Choosing N-representability conditions beyond P, Q and G: 13 electrons in 8 orbitals of the nitrate radical

The nitrate radical (NO₃, SMILES O=[N+]([O-])[O], with its heavy atoms numbered from the left). It lies in the xz plane. Bond lengths in Å: O1–N, N–O3, N–O4 1.22. We keep 13 electrons in 8 localized ROHF/6-31G orbitals of the doublet, and freeze the other 18. Filled in the mean field: 1 = s(O1), 2 = s(O3), 3 = πy(O1–N), 4 = πy(N–O3), 5 = p(O1) + p(O4), 6 = p(O3) − p(O4). Half filled: 7 = px(O1) − p(O3) − p(O4). Empty: 8 = py(O1) − py(N) + py(O3) + py(O4).

H = Σ h_pq E_pq + ½ Σ (pq|rs)(E_pq E_rs − δ_qr E_ps), where E_pq = a_p†a_q + b_p†b_q, and a and b annihilate up and down electrons. Our bounds are for this finite model, defined by these rounded integrals, with h_pq = h_qp, (pq|rs) = (qp|rs) = (rs|pq) and all others zero. Repulsion integrals under 10 were replaced by their mean field. All energies are in millihartree.
h11 = −5987, h22 = −5990, h33 = −5601, h44 = −5602, h55 = −5185, h66 = −5106, h77 = −5112, h88 = −4993, h12 = −1, h15 = 21, h16 = 9, h17 = 45, h25 = 9, h26 = 25, h27 = −45, h34 = 9, h38 = −228, h48 = −228, h56 = −509, h57 = −527, h67 = 569
(11|11) = 865, (11|22) = 208, (11|33) = 675, (11|44) = 245, (11|55) = 539, (11|66) = 256, (11|77) = 413, (11|88) = 385, (22|22) = 865, (22|33) = 245, (22|44) = 675, (22|55) = 267, (22|66) = 527, (22|77) = 414, (22|88) = 385, (33|33) = 667, (33|44) = 295, (33|55) = 499, (33|66) = 290, (33|77) = 401, (33|88) = 443, (44|44) = 667, (44|55) = 299, (44|66) = 491, (44|77) = 401, (44|88) = 442, (55|55) = 499, (55|66) = 346, (55|77) = 434, (55|88) = 400, (66|66) = 498, (66|77) = 434, (66|88) = 400, (77|77) = 451, (77|88) = 402, (88|88) = 537
(13|13) = 107, (15|15) = 77, (17|17) = 49, (18|18) = 29, (24|24) = 107, (26|26) = 74, (27|27) = 49, (28|28) = 29, (34|34) = 16, (35|35) = 20, (37|37) = 12, (38|38) = 108, (46|46) = 20, (47|47) = 12, (48|48) = 108, (56|56) = 74, (57|57) = 179, (67|67) = 179
(11|16) = −18, (11|27) = 12, (11|34) = −30, (11|38) = 173, (11|48) = −57, (11|56) = 67, (11|57) = 240, (11|67) = 55, (22|17) = −12, (22|25) = −18, (22|34) = −30, (22|38) = −57, (22|48) = 173, (22|56) = 87, (22|57) = −72, (22|67) = −235, (33|27) = 10, (33|34) = −10, (33|38) = 120, (33|48) = −70, (33|56) = 50, (33|57) = 176, (33|67) = 40, (44|17) = −10, (44|34) = −10, (44|38) = −70, (44|48) = 120, (44|56) = 64, (44|57) = −53, (44|67) = −172, (55|38) = 60, (55|48) = −43, (55|57) = 91, (55|67) = 70, (66|38) = −47, (66|48) = 56, (66|57) = −88, (66|67) = −73, (77|38) = 13, (77|48) = 13, (88|34) = 29, (88|38) = −56, (88|48) = −56
(13|14) = −14, (13|18) = 55, (15|16) = 17, (15|17) = 61, (16|17) = 14, (17|67) = 12, (23|24) = −14, (24|28) = 54, (25|26) = 22, (25|27) = −19, (26|27) = −60, (27|57) = 11, (34|38) = −29, (34|48) = −29, (34|56) = −12, (34|57) = −14, (34|67) = 15, (35|37) = 15, (38|56) = 25, (38|57) = 91, (38|67) = 21, (46|47) = −14, (48|56) = 33, (48|57) = −28, (48|67) = −89, (56|57) = 71, (56|67) = −89

How cheaply can we bound the energy E of the lowest doublet to within 0.15? The variational 2-RDM (two-electron reduced density matrix) lower bound, or bootstrap, is a semidefinite program. Its unknowns are the one- and two-body moments (expectation values), and it minimizes ⟨H⟩ under conditions that the true state meets. The moments that it finds, the minimizer, need not be those of any state. They can be taken real, and averaged over spin rotations and the changes of orbitals' signs that leave H unchanged. For an open shell, averaging over rotations makes the program smaller but the bound weaker. We start with the sum rules ⟨N⟩ = 13, ⟨E_pq N⟩ = 13⟨E_pq⟩ and ⟨S²⟩ = ¾, and with ⟨O†O⟩ ≥ 0 for every O that removes two electrons (the P condition), adds two (Q) or moves one (G). At each step we try further conditions, going on to larger ones, up to a limit, if none gains much. We shortlist them by their results, and from that list keep the cheapest that meets the target, or else the cheapest that gains at least half as much as the best.

For orbital 1, say, α1 = a1†a1, β1 = b1†b1, α1′ = 1 − α1, n1 = E11, m1 = 2 − n1, q1 = n1 − 1, S1 is its spin, and z1 and s1 project on zero and single occupation. A configuration lists the number of electrons in each orbital. The upper bound comes from a trial state, here the lowest doublet eigenvector, at −41117.889. Its main configurations, with their weights rounded down, are 22222210 88.2%, 22121221 3.4%, 22212121 3.1%, 22202212 0.94%, 22022212 0.84%, 22211221 0.72%. Numbers are computed in floating point unless they are called proved. Proved bounds are rounded outwards. Unproved energies and gains can be off by 1 in their last digit, as we round them so that they add up. Working uses the printed numbers, an expectation value given without working uses the unrounded moments, and a 0 may be a small number rounded.

Step 1. P, Q and G give −41120.034, which leaves a gap of 2.145. We show a few of the moments, rounded, in units of 10⁻⁴. We mostly pick ones that differ a lot from the trial state's, or that a test below depends on.
moment | meaning | trial state | minimizer
q7 | excess electrons in orbital 7 | 906 | 1039
s7 | orbital 7 singly occupied | 9094 | 8959
z4 | πy(N–O3) empty | 135 | 159
m3m4 | holes in πy(O1–N) times holes in πy(N–O3) | 33 | 110
S3·S4 | spin correlation of πy(O1–N) and πy(N–O3) | −24 | 15
E83² | a pair from πy(O1–N) to orbital 8 | −1683 | −1836
E84² | a pair from πy(N–O3) to orbital 8 | −1841 | −1984
Against the trial state, the minimizer changes the terms of H that move no electrons by +5.67. Among the others, it saves most on moving a pair from πy(O1–N) to orbital 8 (−1.66), then a pair from πy(N–O3) to orbital 8 (−1.55), then an electron from πy(N–O3) to orbital 8 (−1.46).

Erdahl's T2 condition is ⟨O†O + OO†⟩ ≥ 0 for any sum O of products of a creator followed by two annihilators. The three-body terms cancel. The negative eigenvalues of the whole T2 matrix, over spin orbitals, add up to −1256 in those units, with most weight on products of the orbitals 4†38 (12%), 3†48 (12%), 8†88 (5%) and 4†48 (5%).

To find the numbered tests, we scan thousands of simple inequalities at the minimizer, and pick a few that it breaks, favouring short ones with a large estimated gain. For contrast, we sometimes add one that it meets.

(1) This tests the amplitude for moving an electron from πy(N–O3) to orbital 8 with the T2 operators u = b4†a4a8, v = b3†a3a8 and w = b8†a4a8, writing (u,v) for ⟨u†v + vu†⟩.
(u,u) = ⟨α4β4′α8 + α4′β4α8′⟩ = ⟨α4′ − α4′β4′ − α4′α8 + β4′α8⟩ = 403 − 159 − 403 + 163 = 4
(v,v) = ⟨α3β3′α8 + α3′β3α8′⟩ = ⟨α3′ − α3′β3′ − α3′α8 + β3′α8⟩ = 381 − 147 − 381 + 152 = 5
(w,w) = ⟨α4α8β8′ + α4′α8′β8⟩ = ⟨α8 − α4′α8 + α4′β8 − α8β8⟩ = 754 − 403 + 163 − 288 = 226
(u,v) = ⟨−a3†b4†b3a4⟩ = 10
(u,w) = ⟨b8†b4α4′ − b8†b4α8⟩ = 158 − 135 = 23
(v,w) = ⟨−a3†b8†b3a4⟩ = −16
For O = 6u − 5v − w, (O,O) = 36(4) + 25(5) + 226 − 60(10) − 12(23) + 10(−16) = −541, which is impossible. The trial state gives 1639.

T2′ extends T2 by letting each of its two squares add its own single annihilators, on any of the same orbitals, to O. Braces limit O to some orbitals. Three sets in braces give the orbitals for each of O's three factors. Doublet or quartet limits O to that spin. We can ask that a few orbitals have a positive reduced density matrix, with only the electron numbers and spins that the other orbitals can complete. Its higher moments are new unknowns, shared with any other condition on those orbitals.
A condition's cost is its number of Lagrange multipliers: one for an equation or inequality, and r(r + 1)/2 for each spin block with r rows, which makes 6304 for P, Q and G. Its least eigenvalue is that of its matrix at the current minimizer, in the moments' units, with a row for each distinct product of operators. Its gain is the rise in the bound when we add it and solve again. A density matrix has a row for each allowed state. Higher moments are chosen to make the least eigenvalue as large as possible, even where kept conditions share them.
To search for good orbitals for a type of condition, we estimate the gains of many choices, solve with up to three of the most promising, and list the best. Other candidates may just take the orbitals of a numbered test. In all we solve with 11 conditions, and list 8.
condition | cost | least eigenvalue | gain
T2 on {3,4,8}†{8}{3,4} | 99 | −15 | 0.242
T2′ on {3,4,8}†{4}{3,8} | 192 | −21 | 0.210
T2 on {3,4,8}†{3,4}{4,8} | 276 | −31 | 0.415
density matrix of {3,4,5,8} | 297 | −5.2 | 0.807
density matrices of all pairs | 392 | −10 | 0.016
T2 on {3,4,8} | 423 | −31 | 0.415
quartet T2 on {3,4,8}†{1,3,4,8}{2,3,4,8} | 465 | −31 | 0.415
doublet T2 on {3,4,7,8}†{3,4,8}{4,6,8} | 1596 | −46 | 0.327
We keep T2 on {3,4,8}†{3,4}{4,8}, and the gap falls to 1.730.

Step 2.
moment | meaning | trial state | minimizer
n8 | electrons in orbital 8 | 1448 | 1525
S3·S4 | spin correlation of πy(O1–N) and πy(N–O3) | −24 | −4
S7·S8 | spin correlation of orbital 7 and orbital 8 | 3 | 16
E83 | an electron from πy(O1–N) to orbital 8 | −439 | −455
E84 | an electron from πy(N–O3) to orbital 8 | −779 | −783

The negative eigenvalues of T2 add up to −1138, led by 7†78 (7%), 8†88 (5%), 3†48 (5%) and 4†38 (5%).

The stability condition is ⟨[O†, [H, O]]⟩ ≥ 0 for every combination O of the E_pq, which keeps N and S and so can't lower the energy.
We solve with 12 conditions, and list 7.
condition | cost | least eigenvalue | gain
T2′ on {1,2} | 81 | 0.05 | 0.000
density matrix of {3,4,6,8} | 297 | −3.1 | 0.463
doublet T2 on {5,6,7}†{3,4,8}{3,4,8} | 378 | −16 | 0.125
density matrices of all pairs | 392 | −18 | 0.021
quartet T2 on {4,5,6,7,8}†{3,6,8}{4,6,8} | 465 | −1.3 | 0.009
T2′ on {5,6,7}†{3,4,8}{3,4,8} | 825 | −16 | 0.126
stability condition | 2080 | – | 0.000
We keep the density matrix of {3,4,6,8}, and the gap falls to 1.267.

Step 3.
moment | meaning | trial state | minimizer
n8 | electrons in orbital 8 | 1448 | 1501
S3·S4 | spin correlation of πy(O1–N) and πy(N–O3) | −24 | −13
S7·S8 | spin correlation of orbital 7 and orbital 8 | 3 | 11
E84 | an electron from πy(N–O3) to orbital 8 | −779 | −795
E73E85 | electrons from πy(O1–N) to orbital 7 and from orbital 5 to orbital 8 | 1261 | 1340

T1 is like T2, but for products of three annihilators. The negative eigenvalues of T1 add up to −37, led by 488 (48%), 388 (40%), 348 (7%) and 477 (2%). Those of T2 add up to −1003, led by 7†78 (7%), 4†48 (6%), 8†88 (5%) and 3†48 (4%).

We solve with 22 conditions, and list 12. From a long list like this one we also drop some at random, but never the best of all.
condition | cost | least eigenvalue | gain
density matrix of {3,4,5,8} | 297 | −2.0 | 0.201
T2 on {5,6,7}†{3,4,8}{3,4,8} | 423 | −15 | 0.114
density matrices of {2,3,4,8} and {3,4,5,8} | 594 | −2.0 | 0.235
T2′ on {1,4,8} | 606 | −0.79 | 0.011
T2′ on {5,6,7}†{3,4,8}{3,4,8} | 825 | −15 | 0.114
quartet T2 on {3,4,5,7,8}†{3,6,7,8}{4,6,7,8} | 1275 | −3.9 | 0.041
T1 on {3,4,5,6,7,8} | 2695 | −13 | 0.003
T2′ on {3,4,5,8} | 2928 | −8.0 | 0.036
T2 on {3,5,6,7,8}†{3,8}{3,4,5,7,8} | 3870 | −15 | 0.265
quartet T2 on {3,4,5,6,7,8} | 4095 | −6.8 | 0.095
T1 on {2,3,4,5,6,7,8} | 6958 | −14 | 0.005
doublet T2 on {3,4,5,6,7,8}†{3,4,5,8}{3,4,5,6,8} | 10440 | −27 | 0.821
We keep doublet T2 on {3,4,5,6,7,8}†{3,4,5,8}{3,4,5,6,8}, and the gap falls to 0.446.

Step 4.
moment | meaning | trial state | minimizer
s7 | orbital 7 singly occupied | 9094 | 9049
m3q7 | holes in πy(O1–N) times excess electrons in orbital 7 | 495 | 514
S7·S8 | spin correlation of orbital 7 and orbital 8 | 3 | 17
E83² | a pair from πy(O1–N) to orbital 8 | −1683 | −1706
E84² | a pair from πy(N–O3) to orbital 8 | −1841 | −1866
Against the trial state, the minimizer changes the terms of H that move no electrons by +1.25. Among the others, it saves most on moving a pair from πy(N–O3) to orbital 8 (−0.27), then a pair from πy(O1–N) to orbital 8 (−0.25), then two electrons from πy(N–O3) and orbital 6 to orbitals 7 and 8 (−0.21).

The negative eigenvalues of T1 add up to −123, led by 388 (41%), 488 (40%), 348 (5%) and 377 (5%). Those of T2 add up to −676, led by 7†78 (20%), 8†88 (14%), 8†77 (14%) and 7†58 (5%).

(2) X = β7 + α8 − α3′ − α4′ − β5′ takes integer values, so X(X − 1) ≥ 0.
⟨½X(X − 1)⟩ = ⟨α3′ + α4′ + β5′ + α3′α4′ + α3′β5′ − α3′β7 − α3′α8 + α4′β5′ − α4′β7 − α4′α8 − β5′β7 − β5′α8 + β7α8⟩ = 354 + 380 + 250 + 1 + 106 − 303 − 349 + 26 − 317 − 375 − 250 − 134 + 608 = −3, which is impossible. The trial state gives 1.9. Mixing in 3/4.9 ≈ 61% of the trial state would repair it, so alone it can close at most that much of the gap.

(3) While orbital 7 holds one electron, the other orbitals have spin 0 or 1, to make ½ in all. Then S7·S = ½(S² + S7² − (S − S7)²) is ¾ or −¼. So S7·S ≤ ¾ s7.
⟨S7·S⟩ = ⟨¾ s7 + S1·S7 + S2·S7 + S3·S7 + S4·S7 + S5·S7 + S6·S7 + S7·S8⟩ = ¾(9049) + 0 + 0 + (−6) + (−3) + (−1) + (−1) + 17 ≈ 6793
⟨¾ s7 − S7·S⟩ = ¾(9049) − 6793 = −6.25, which is impossible. The trial state gives 0.2.

We solve with 13 conditions, and list 10.
condition | cost | least eigenvalue | gain
(2) alone | 1 | – | 0.006
(3) alone | 1 | – | 0.009
(3) for every choice of orbitals | 8 | – | 0.011
density matrix of {3,4,7,8} | 297 | −14 | 0.080
density matrices of all pairs | 392 | −57 | 0.019
density matrices of {1,4,7,8} and {3,4,7,8} | 594 | −14 | 0.111
quartet T2 on {1,2,3,4,8} | 1275 | −0.46 | 0.005
T2 on {6,7,8}†{3,4,7,8}{3,4,6,7,8} | 3093 | −80 | 0.004
all of T1 | 15792 | −47 | 0.007
T2 on {2,3,4,5,6,7,8}†{3,4,8}{3,4,5,6,7,8} | 21525 | −11 | 0.251
We keep T2 on {2,3,4,5,6,7,8}†{3,4,8}{3,4,5,6,7,8}, and the gap falls to 0.195.

Step 5. The unit is now 10⁻⁶.
moment | meaning | trial state | minimizer
q7 | excess electrons in orbital 7 | 90571 | 92352
s7 | orbital 7 singly occupied | 909364 | 907208
S4·S7 | spin correlation of πy(N–O3) and orbital 7 | −131 | 59
E81² | a pair from s(O1) to orbital 8 | −20062 | −25161
E82² | a pair from s(O3) to orbital 8 | −21256 | −24922

The negative eigenvalues of T2 add up to −25091, led by 7†78 (21%), 8†88 (15%), 8†77 (9%) and 7†58 (5%).

(4) Let T = S1 + S2 + S5, the spin of s(O1), s(O3) and orbital 5, and X = s5 − s1 − s2. If just 5 is singly occupied, X = 1 and a spin is left over, so T² ≥ ¾. Otherwise X ≤ 0. So T² ≥ ¾X.
⟨T² − ¾X⟩ = ⟨(3/2) s1 + (3/2) s2 + 2 S1·S2 + 2 S1·S5 + 2 S2·S5⟩ = (3/2)(62) + (3/2)(51) + 2(0) + 2(0) + 2(−65) = 39.5, so it holds. The trial state gives 94.

condition | cost | least eigenvalue | gain
(4) for every choice of orbitals | 168 | – | 0.000
density matrices of all pairs | 392 | −1215 | 0.009
density matrices of {1,4,7,8} and {3,4,7,8} | 594 | −689 | 0.077
T2′ on {1,3,4,5,7,8}†{1,4,5,8}{1,4,6,8} | 13458 | −114 | 0.016
quartet T2 | 25200 | −80 | 0.015
We keep the density matrices of {1,4,7,8} and {3,4,7,8}, and the gap falls to 0.118.

These five additions cost 33132, and meet the target. Leaving out each addition in turn would lose 0.000, 0.039, 0.000, 0.217 and 0.077. So doublet T2 on {3,4,5,6,7,8}†{3,4,5,8}{3,4,5,6,8}, the costliest that the target can spare, could now be dropped, which would save 10440 and leave a gap of 0.118. For comparison, P, Q and G would leave 2.063 with all of T1 at a cost of 15792, or 0.017 with all of T2′ at a cost of 164856.

For the member of the multiplet with Sz = S, which S₊ annihilates, instead of the average over rotations, P, Q and G alone would cost 18200 and leave an energy gap of 1.708.

For the conditions that we kept, the Lagrange multipliers write H as a constant plus terms with nonnegative expectation values (a sum-of-squares certificate, too long to print). Rounding them and the trial state, checking in exact arithmetic and rounding the result outwards proves −41118.008 ≤ E ≤ −41117.889.
Evaluating the certificate in the trial state shows where the remaining gap is, rounded so as to add up: 0.046 in Q, 0.014 in G, 0.004 in the density matrix of {3,4,6,8}, 0.001 in doublet T2 on {3,4,5,6,7,8}†{3,4,5,8}{3,4,5,6,8}, 0.049 in T2 on {2,3,4,5,6,7,8}†{3,4,8}{3,4,5,6,7,8} and 0.004 in the density matrices of {1,4,7,8} and {3,4,7,8}. The other conditions have under 0.001 each.